Ground-state phase diagram of the hard-core lattice gas on the triangular bilayer

The infinite triangular bilayer consists of the integer points (x, y, z) with z = 0 or 1, with metric R² = x² + xy + y² + z². Each site has an occupation n = 0 or 1, and H = Σ V nᵢnⱼ − Σ μ nᵢ, counting each pair once, with couplings labelled by symmetry class. No two particles may form a pair of class 1 or 1′.

class | R² | example | pairs per site
1 | 1 | (0,0,0) to (1,0,0), Δz = 0 | 3
1′ | 1 | (0,0,0) to (0,0,1), Δz = ±1 | 1/2
2 | 2 | (0,0,0) to (1,0,1) | 3
3 | 3 | (0,0,0) to (1,1,0) | 3

Bound the ground-state energy per site, E₀, for all real V₂, V₃ and μ.

With spatial averages θ = ⟨n⟩ and P = ⟨nᵢnⱼ⟩, the energy per site is E = −μθ + 3V₂P₂ + 3V₃P₃. An inequality that holds in every state of a small cluster can be averaged over all the cluster's symmetry images. That makes it a linear constraint on these moments in any configuration, periodic or not. Below, a, b, c, … are the values on a cluster's sites, in order, and brackets give the classes of their pairs.

On the pair a (0,0,0), b (1,1,0) [in class 3], L₁ = ⟨b(1−a)⟩ = θ − P₃ ≥ 0.
On the 6-site cluster a (0,0,0), b (1,0,0), c (0,1,0), d (1,1,0), e (1,0,1), f (0,1,1) [ab, ac, bc, bd, be, cd, cf, ef excluded; ae, af, bf, ce, de, df in class 2; ad in 3], the integer N = a+b+c+d−e−f has ⟨N⟩ = 2θ and ⟨N²⟩ = 6θ − 12P₂ + 2P₃, so N(N−1) ≥ 0 gives L₂ = 2θ − 6P₂ + P₃ ≥ 0.
On a (0,0,0), b (1,0,0), c (0,1,0), d (0,0,1), e (1,0,1), f (0,1,1) [ab, ac, ad, bc, be, cf, de, df, ef excluded; ae, af, bd, bf, cd, ce in 2], N = a+b+c+d+e+f has ⟨N⟩ = 6θ and ⟨N²⟩ = 6θ + 12P₂, so (N−1)(N−2) ≥ 0 gives L₃ = 1 − 6θ + 6P₂ ≥ 0.
On a (1,0,0), b (2,0,0), c (0,1,0), d (1,1,0), e (2,1,0), f (0,2,0), g (1,2,0), k (1,0,1), l (2,0,1), m (0,1,1), o (1,1,1), p (2,1,1), r (0,2,1), s (1,2,1), add these lines, whose means follow the arrows:
  −(a + b + c + e + f + g + k + l + m + p + r + s) − 2(d + o) → −16θ
  al + am + ao + bk + bo + bp + ck + co + cr + dk + dl + dm + dp + dr + ds + el + eo + es + fm + fo + fs + go + gp + gr → 24P₂
  ae + af + bc + bg + cg + ef + kp + kr + lm + ls + ms + pr → 12P₃
Over 235 allowed states the least sum is −2, so L₄ = 1 − 8θ + 12P₂ + 6P₃ ≥ 0.

These, with the obvious P₂ ≥ 0 and P₃ ≥ 0, enclose a polytope with 6 vertices. As E is linear, its least value at a vertex bounds E₀ from below.

vertex | k with Lₖ = 0 | θ | P₂ | P₃ | E
I | 1, 2 | 0 | 0 | 0 | 0
II | 1, 2, 3 | 1/3 | 1/6 | 1/3 | (3V₂ + 6V₃ − 2μ)/6
III | 1, 3 | 1/6 | 0 | 1/6 | (3V₃ − μ)/6
IV | 2, 3, 4 | 1/4 | 1/12 | 0 | (V₂ − μ)/4
V | 3, 4 | 1/6 | 0 | 1/18 | (V₃ − μ)/6
VI | 4 | 1/8 | 0 | 0 | −μ/8

Periodic structures realize these:
I: the empty lattice.
II: particles only where x − y + z ≡ 0 mod 3 (6-site cell).
III: particles only at (0,0,1), with periods (1,1,0), (−1,2,0) (6-site cell).
IV: particles only at (0,0,0), (1,1,1), with periods (2,0,0), (0,2,0) (8-site cell).
V: particles only where x − y + 3z ≡ 0 mod 6 (12-site cell).
VI: particles only where 2x − y + 4z ≡ 0 mod 8 (16-site cell).

As all 6 are realized, the bound is always exact. A realized vertex is a ground state wherever no adjacent vertex (in brackets) is lower:
I: 3V₂ + 6V₃ ≥ 2μ (II), 3V₃ ≥ μ (III), V₂ ≥ μ (IV), μ ≤ 0 (VI).
II: 2μ ≥ 3V₂ + 6V₃ (I), μ ≥ 3V₂ + 3V₃ (III), μ ≥ 3V₂ + 12V₃ (IV).
III: μ ≥ 3V₃ (I), 3V₂ + 3V₃ ≥ μ (II), V₃ ≤ 0 (V).
IV: μ ≥ V₂ (I), 3V₂ + 12V₃ ≥ μ (II), 2V₃ + μ ≥ 3V₂ (V), μ ≥ 2V₂ (VI).
V: V₃ ≥ 0 (III), 3V₂ ≥ 2V₃ + μ (IV), μ ≥ 4V₃ (VI).
VI: μ ≥ 0 (I), 2V₂ ≥ μ (IV), 4V₃ ≥ μ (V).

The last table starts from the box in which each moment has its own range, and admits the Lₖ by cluster size. It counts the region's vertices and those that a structure realizes. The searches whose results were kept took 0.07 s, with candidate clusters and inequalities already listed.

inequalities | vertices | realized | relative volume
none | 8 | 1 | 662
up to 2 sites | 6 | 1 | 331
up to 6 sites | 5 | 4 | 1.02
up to 14 sites | 6 | 6 | 1.00